A rational local energy for a hindered plane rotor

(a) A plane rotor has H = −d²/dθ² + V with V = cos θ − (1/4) cos 3θ, on 2π-periodic functions and in units of its rotational constant. E₀ is its lowest energy among states odd in θ. Bound E₀ by Barta's inequality, with a polynomial factor in the positive function, and by a trial state.
(b) As in (a), with V = cos θ − cos 3θ.
(c) As in (a), with V = cos θ − 2 cos 3θ.

Bounds are rounded outwards (lower ones down, upper ones up). Gaps and percentages come from the rounded numbers as printed.

(a) Writing ψ = f(θ) sin θ turns H into −∇² + V on f, where ∇²f = f″ + 2f′ cot θ, with weight sin²θ, and V gains the constant 1. With c = cos θ ∈ [−1, 1] and the constant 1 included, V = −c³ + 7c/4 + 1.

If f > 0 and U = Hf/f, the energy of any gf is ∫f²(g′² + Ug²) with the same weight, so E₀ ≥ inf U.

Take f = 1 − c/4. Then
  f′ = (1/4) sin θ
  ∇²f = 3c/4
  U = (c⁴/4 − c³ − 7c²/16 + 3c/4 + 1)/(1 − c/4)
  (4 − c)(U − 179/351) = c⁴ − 4c³ − 7c²/4 + 1232c/351 + 688/351 = (c + 2/3)²[(1 − c)(13/3 − c) + 1/13] + 79c²/156 ≥ 0
so E₀ ≥ 179/351 > 0.5099.

Take f = 1 − 2c/5 + c²/10. Then
  f′ = (2/5 − c/5) sin θ
  ∇²f = −4c²/5 + 6c/5 + 1/5
  U = (−c⁵/10 + 2c⁴/5 − 33c³/40 + c²/5 + 3c/20 + 4/5)/(1 − 2c/5 + c²/10)
  (c² − 4c + 10)(U − 7/10) = −c⁵ + 4c⁴ − 33c³/4 + 13c²/10 + 43c/10 + 1 = (c + 1/3)²[(1 − c)[(c − 11/6)² + 38/9] + 377/540] + (47c/1620 + 97/1215) ≥ 0
so E₀ ≥ 7/10 = 0.7.

Upper bound, from the last function. Averaging over the normalized measure, ⟨cⁿ⁺²⟩/⟨cⁿ⟩ = (n + 1)/(n + 4) and odd moments vanish, so ⟨c²⟩ = 1/4, ⟨c⁴⟩ = 1/8 and ⟨c⁶⟩ = 5/64. Then
  norm = ⟨c⁴/100 − 2c³/25 + 9c²/25 − 4c/5 + 1⟩ = 1/800 + 9/100 + 1 = 873/800
  kinetic = ⟨−c⁴/25 + 4c³/25 − 3c²/25 − 4c/25 + 4/25⟩ = −1/200 − 3/100 + 4/25 = 1/8
  potential = ⟨−c⁷/100 + 2c⁶/25 − 137c⁵/400 + 67c⁴/100 − 9c³/20 − 26c²/25 + 19c/20 + 1⟩ = 1/160 + 67/800 − 13/50 + 1 = 83/100
and E₀ ≤ (1/8 + 83/100)/(873/800) = 764/873 < 0.8752.

So 0.7000 ≤ E₀ ≤ 0.8752, a gap of 10% of the height above the bottom of the well (1.76). Numerically (uncertified) E₀ ≈ 0.87287. On the same scale the lower bounds 0.5099 and 0.7000 miss it by 21% and 9.8%, and the upper by 0.13%.

(b) With c = cos θ ∈ [−1, 1] and the constant 1 included, V = −4c³ + 4c + 1.

Take f = 1 − 3c/10. Then
  f′ = (3/10) sin θ
  ∇²f = 9c/10
  U = (6c⁴/5 − 4c³ − 6c²/5 + 14c/5 + 1)/(1 − 3c/10)
  (10 − 3c)(U + 2/7) = 12c⁴ − 40c³ − 12c² + 190c/7 + 90/7 = (1 − c)[(c + 1/2)²(38 − 12c) + 2(c + 5/4)² + 13/56] ≥ 0
so E₀ ≥ −2/7 > −0.286.

Take f = 1 − 2c/3 + c²/3. Then
  f′ = (2/3 − 2c/3) sin θ
  ∇²f = −8c²/3 + 2c + 2/3
  U = (−4c⁵/3 + 8c⁴/3 − 8c³/3 + c²/3 + 4c/3 + 1/3)/(1 − 2c/3 + c²/3)
  (c² − 2c + 3)(U − 1/54) = −4c⁵ + 8c⁴ − 8c³ + 53c²/54 + 109c/27 + 17/18 = (c + 1/3)²[(1 − c)[4(c − 5/6)² + 47/9] + 1/2] + 29c²/27 ≥ 0
so E₀ ≥ 1/54 > 0.018.

Upper bound, from the last function. Averaging over the normalized measure, ⟨cⁿ⁺²⟩/⟨cⁿ⟩ = (n + 1)/(n + 4) and odd moments vanish, so ⟨c²⟩ = 1/4, ⟨c⁴⟩ = 1/8 and ⟨c⁶⟩ = 5/64. Then
  norm = ⟨c⁴/9 − 4c³/9 + 10c²/9 − 4c/3 + 1⟩ = 1/72 + 5/18 + 1 = 31/24
  kinetic = ⟨−4c⁴/9 + 8c³/9 − 8c/9 + 4/9⟩ = −1/18 + 4/9 = 7/18
  potential = ⟨−4c⁷/9 + 16c⁶/9 − 4c⁵ + 11c⁴/3 − 38c²/9 + 8c/3 + 1⟩ = 5/36 + 11/24 − 19/18 + 1 = 13/24
and E₀ ≤ (7/18 + 13/24)/(31/24) = 67/93 < 0.721.

So 0.018 ≤ E₀ ≤ 0.721, a gap of 32% of the height above the bottom of the well (2.22). Numerically (uncertified) E₀ ≈ 0.6792. On the same scale the lower bounds −0.286 and 0.018 miss it by 43% and 30%, and the upper by 1.9%.

(c) With c = cos θ ∈ [−1, 1] and the constant 1 included, V = −8c³ + 7c + 1.

Take f = 1 − 3c/10. Then
  f′ = (3/10) sin θ
  ∇²f = 9c/10
  U = (12c⁴/5 − 8c³ − 21c²/10 + 29c/5 + 1)/(1 − 3c/10)
  (10 − 3c)(U + 4/3) = 24c⁴ − 80c³ − 21c² + 54c + 70/3 = (1 − c)[(c + 1/2)²(80 − 24c) + 3(c + 1)] + 1/3 ≥ 0
so E₀ ≥ −4/3 > −1.34.

Take f = 1 − 4c/3 + 2c²/3. It is positive, as 2c²/3 − 4c/3 + 1 = (2/3)(c − 1)² + 1/3. Then
  f′ = (4/3 − 4c/3) sin θ
  ∇²f = −16c²/3 + 4c + 4/3
  U = (−16c⁵/3 + 32c⁴/3 − 10c³/3 − 10c²/3 + 5c/3 − 1/3)/(1 − 4c/3 + 2c²/3)
  (2c² − 4c + 3)(U + 4/5) = −16c⁵ + 32c⁴ − 10c³ − 42c²/5 + 9c/5 + 7/5 = (c − 7/10)²[(c + 3/10)²(91/5 − 16c) + (c + 9/10)² + 6/25] + (9c/250 + 259/3125) ≥ 0
so E₀ ≥ −4/5 = −0.8.

Upper bound, from the last function. Averaging over the normalized measure, ⟨cⁿ⁺²⟩/⟨cⁿ⟩ = (n + 1)/(n + 4) and odd moments vanish, so ⟨c²⟩ = 1/4, ⟨c⁴⟩ = 1/8 and ⟨c⁶⟩ = 5/64. Then
  norm = ⟨4c⁴/9 − 16c³/9 + 28c²/9 − 8c/3 + 1⟩ = 1/18 + 7/9 + 1 = 11/6
  kinetic = ⟨−16c⁴/9 + 32c³/9 − 32c/9 + 16/9⟩ = −2/9 + 16/9 = 14/9
  potential = ⟨−32c⁷/9 + 128c⁶/9 − 196c⁵/9 + 28c⁴/3 + 12c³ − 140c²/9 + 13c/3 + 1⟩ = 10/9 + 7/6 − 35/9 + 1 = −11/18
and E₀ ≤ (14/9 − 11/18)/(11/6) = 17/33 < 0.52.

So −0.80 ≤ E₀ ≤ 0.52, a gap of 47% of the height above the bottom of the well (2.83). Numerically (uncertified) E₀ ≈ 0.314. On the same scale the lower bounds −1.34 and −0.80 miss it by 58% and 39%, and the upper by 7.3%.